Temple's bound with a proved gap for a 15-site piece of the square lattice in the Hubbard model

The sites, with one orbital each, lie on a square grid:

 1   2   3
 4   5   6   7
     8       9  10
    11  12  13
    14  15

The 18 nearest-neighbour bonds are 1–2–3, 4–5–6–7, 9–10, 11–12–13, 14–15, 1–4, 2–5, 3–6, 5–8, 7–9, 8–11, 9–13, 11–14 and 12–15. The Hamiltonian is H = −t Σ hᵢⱼ + U Σ nᵢ↑nᵢ↓, where hᵢⱼ = Σσ (c†ᵢσ cⱼσ + h.c.) hops along a bond. Here t = 1 and U = 4, so energies are in units of t.

With five electrons and total spin 1/2, this finite lattice model has 27,300 multiplets, with energies E₀ ≤ E₁ ≤ …. We bound E₀ from both sides, using only products of the Hamiltonian with vectors.

Bounds are rounded outwards: lower ones (including Temple's ρ) down, and upper ones (the mean energies) up. Differences and percentages come from the printed numbers.

Temple's inequality says that a state with mean energy m and variance σ² gives E₀ ≥ m − σ²/(ρ − m), provided that m < ρ ≤ E₁. It follows from ⟨(H − E₀)(H − ρ)⟩ ≥ 0. A Ritz value for E₁ is an upper bound, so it can't serve as ρ. But the repulsion is positive, so no level Eⱼ falls as U grows, and at U = 0 all are known. The one-electron levels are ±2.6437, ±2.2493, ±1.8182, ±1.1436, ±0.9513, ±0.5253, ±0.3964 and 0. Listing their occupations from the lowest up, the free doublets begin:

level | occupations | energy
E₀ | 221 | −11.6042
E₁ | 212 | −11.1731
E₂ | 2201 | −10.9296
E₃ | 122 | −10.7787
E₄ | 22001 | −10.7373
E₅–E₆ | 2111 | −10.4985
E₇ | 220001 | −10.3113

The free E₁ gives ρ = −11.174, but at U = 4 the best trial state has m = −10.588624, which is above it. So start from E₇ ≥ −10.312 and raise U in steps, with the start and the steps planned from the numerical low spectrum up to the final U. Eⱼ ≥ x means that at most j levels lie below x, so finding i of them in a window under x leaves at most j − i below the window, there and at all larger U. Residuals verify each value to 10⁻⁴ (1.1 s in all, without the planning).

U | known | eigenvalues found below that | conclusion
0.45 | E₇ ≥ −10.312 | −10.3206, −10.3343 | E₅ ≥ −10.335
0.9 | E₅ ≥ −10.335 | −10.3540, −10.4055 | E₃ ≥ −10.406
1.35 | E₃ ≥ −10.406 | −10.4194 | E₂ ≥ −10.420
2.2 | E₂ ≥ −10.420 | −10.4413 | E₁ ≥ −10.442

So ρ = −10.442 is valid at U = 4, whereas such a chain from E₄ or E₅ is estimated to end near −10.79 or −10.58. The trial states are Lanczos vectors grown from the free ground doublet, which has Σ⟨nᵢ↑nᵢ↓⟩ = 0.0098 + 0.0423 + 0.0119 + 0.0122 + 0.0790 + 0.0309 + 0.0084 + 0.0103 + 0.0188 + 0.0010 + 0.0649 + 0.0717 + 0.0192 + 2×0.0265 = 0.4334, and so m ≈ −11.6042 + 4×0.4334. The tridiagonal matrix begins with −9.87, −1.64, 1.16, 2.45, 0.29 on its diagonal and 2.31, 3.35, 6.59, 4.57 beside it. Lehmann's bound is Temple's for the vector of the same Krylov space that makes it highest. Widths are shares of the 0.719 that m gains in all.

Lanczos steps | m ≥ E₀ | σ² | ρ − m | Temple | width | Lehmann | width
0 | −9.870 | 5.34 | −0.572 | no bound | – | no bound | –
1 | −10.4746 | 0.716 | 0.0326 | −32.5 | 3063% | −31.7 | 2952%
2 | −10.5421 | 0.275 | 0.1001 | −13.29 | 382% | −12.58 | 283%
3 | −10.572 | 0.0706 | 0.130 | −11.12 | 76% | −10.98 | 57%
4 | −10.5809 | 0.0311 | 0.1389 | −10.81 | 32% | −10.73 | 21%
6 | −10.586 | 0.00722 | 0.144 | −10.637 | 7.1% | −10.611 | 3.5%
8 | −10.5876 | 0.00270 | 0.1456 | −10.607 | 2.7% | −10.5953 | 1.1%
10 | −10.58824 | 0.001092 | 0.14624 | −10.5958 | 1.1% | −10.5910 | 0.38%
12 | −10.58847 | 0.000488 | 0.14647 | −10.5919 | 0.48% | −10.5896 | 0.16%
15 | −10.58859 | 0.000105 | 0.14659 | −10.58931 | 0.10% | −10.58885 | 0.036%
20 | −10.588624 | 0.0000081 | 0.146624 | −10.588680 | 0.0078% | −10.588646 | 0.0031%

Taking E₀ ≈ −10.588624, after four steps the upper bound is off by 0.0077 and Temple's by 0.22. The inequality allows the admixed states to sit at ρ, 0.147 above E₀, while their typical excitation energy σ²/(m − E₀) is 0.0311/0.0077 ≈ 4.0. The numerical E₁ ≈ −10.123 in place of ρ would narrow Temple's last bracket by a factor of 3.18. Temple's last bound is −10.588680, and Lehmann's best gives −10.588646 ≤ E₀ ≤ −10.588624. This doublet is nondegenerate, with the next at least 0.146624 higher.